Ground-state bootstrap of a pair of double wells

On the whole of ℝ², with ħ = 1, H = ½(p_x² + p_y²) + V and
  V = −2(x² + y²) + (x⁴ + y⁴) + 2(x² − y²)² + x².
Bound the ground energy E₀ on both sides.

Bounds, including derived ones, are rounded outwards (lower ones down, upper ones up). Widths, growth factors and percentages come from the printed numbers, and keep two significant digits.

Expanded, V = 3x⁴ − 4x²y² + 3y⁴ − x² − 2y². The ground state is invariant under y → −y and x → −x. The partial derivatives of V are
  V_x = 12x³ − 8xy² − 2x
  V_y = −8x²y + 12y³ − 4y
Stationarity, ⟨[H, O]⟩ = 0, gives
  O = xp_x: ⟨p_x²⟩ = 12⟨x⁴⟩ − 8⟨x²y²⟩ − 2⟨x²⟩
  O = yp_y: ⟨p_y²⟩ = −8⟨x²y²⟩ + 12⟨y⁴⟩ − 4⟨y²⟩
So E₀ = ⟨ε⟩, with ε = 9x⁴ − 12x²y² + 9y⁴ − 2x² − 4y².

Every state has ⟨O†O⟩ ≥ 0, and the ground state also has ⟨O†[H, O]⟩ ≥ 0, as O cannot lower its energy. For O = ∂_x + W, with a polynomial W, these are ⟨P⟩ ≥ 0 and ⟨N⟩ ≥ 0, where
  P = xV_x + W² − W_x, N = ½V_xx − 2WV_x + 0.5|∇W|², and likewise in the other variables.

From below:
  O = ∂_x + 0.6x: P₁ = 12x⁴ − 8x²y² − 1.64x² − 0.6
  O = ∂_y + 0.6y: P₂ = −8x²y² + 12y⁴ − 3.64y² − 0.6
  ε − 0.5P₁ − 0.5P₂ = 3x⁴ − 4x²y² + 3y⁴ − 1.18x² − 2.18y² + 0.6
This equals −0.9 + vᵀGv, where the positive pivots of G's Gaussian elimination show that it is a sum of squares:
  v = (y², x², 1), G = [3, −2, −1.09; −2, 3, −0.59; −1.09, −0.59, 1.5], pivots ≈ 3.0, 1.7, 0.064
Hence E₀ ≥ −0.9.

From above:
  O = ∂_x + 5.7x: N₃ = −136.8x⁴ + 91.2x²y² + 40.8x² − 4y² + 15.245
  O = ∂_y + 5.8y: N₄ = 92.8x²y² − 139.2y⁴ − 4x² + 64.4y² + 14.82
  −ε − 0.07N₃ − 0.07N₄ = 0.576x⁴ − 0.88x²y² + 0.744y⁴ − 0.576x² − 0.228y² − 2.10455
This equals −2.6 + vᵀGv:
  v = (y², x², 1), G = [0.744, −0.44, −0.114; −0.44, 0.576, −0.288; −0.114, −0.288, 0.49545], pivots ≈ 0.74, 0.32, 0.078
Hence E₀ ≤ 2.6.

Give weight 1 to x and y and weight 2 to each momentum. Both conditions, for all O up to a total weight, and stationarity, for products of two such O, form a semidefinite program in the moments. Its least and greatest ⟨H⟩ bound E₀, and its duals are checked exactly. The width between the bounds is relative to the zero-point energy, E₀ − min V ≈ 2.09.

constraints | free moments | lower | upper | width | seconds
⟨V⟩ with position moments only | 5 | −1.1501 | none | — | 0.03
weight 2, without ⟨O†[H, O]⟩ ≥ 0 | 5 | −0.84 | none | — | 0.04
weight 2 (8 operators) | 5 | −0.84 | 2.37 | 1.5 | 0.07
weight 3 (16 operators) | 10 | 0.896 | 1.45 | 0.27 | 0.1
weight 4 (30 operators) | 16 | 0.9390 | 1.005 | 0.032 | 0.2
weight 5 (50 operators) | 25 | 0.940839 | 0.94163 | 3.8×10⁻⁴ | 0.3
weight 6 (80 operators) | 35 | 0.9408929 | 0.9409013 | 4.0×10⁻⁶ | 1
weight 7 (120 operators) | 49 | 0.94089433 | 0.94089441 | 3.8×10⁻⁸ | 3

Trial states give E₀ ≤ 0.977 (Hartree product) and E₀ ≤ 0.94089435 (44 oscillator states a variable). The bootstrap's upper bound passes the first at weight 5.

With constraints left out at weight 5, each bound's distance from the opposite end of the best interval, [0.94089433, 0.94089435], grows by the factor in brackets:

restriction | lower | upper
momenta appear in no product | 0.877 (×1200) | 2.04 (×1500)
no product of two momenta | 0.9395 (×25) | 0.977 (×49)
⟨O†[H, O]⟩ ≥ 0 only to weight 4, stationarity kept | 0.9390 (×34) | 1.005 (×87)
⟨O†O⟩ only to weight 4 | 0.94071 (×3.3) | 0.952 (×15)
no O of weight 5 acts on y | 0.9392 (×31) | 0.991 (×68)

The same constraints bound other means. The further columns are uncertified.

mean of | certified at weight 5 | a loose optimum at weight 2, without ⟨O†[H, O]⟩ ≥ 0 | Hartree product state
x² | [0.28953, 0.28969] | 0.7916 | 0.27
y² | [0.33539, 0.33556] | 0.89 | 0.32
x²y² | [0.11929, 0.11941] | 0.70 | 0.088
x⁴ | [0.20981, 0.20993] | 0.6266 | 0.19
p_x² | [0.98424, 0.98481] | 0.32 | 1.00

The loose optimum has ⟨x⁴⟩/⟨x²⟩² = 1.00, as if |x| took a single value, while the true ratio is in [2.500, 2.505]. A Gaussian with variances 0.24 and 0.26 gives E₀ ≤ 1.119, above the best upper bound by 8.5% of the zero-point energy. The harmonic approximation min V + ½Σω, with min V ≈ −1.15 and ω ≈ 2.44, 5.48, gives 2.81, which is provably too high.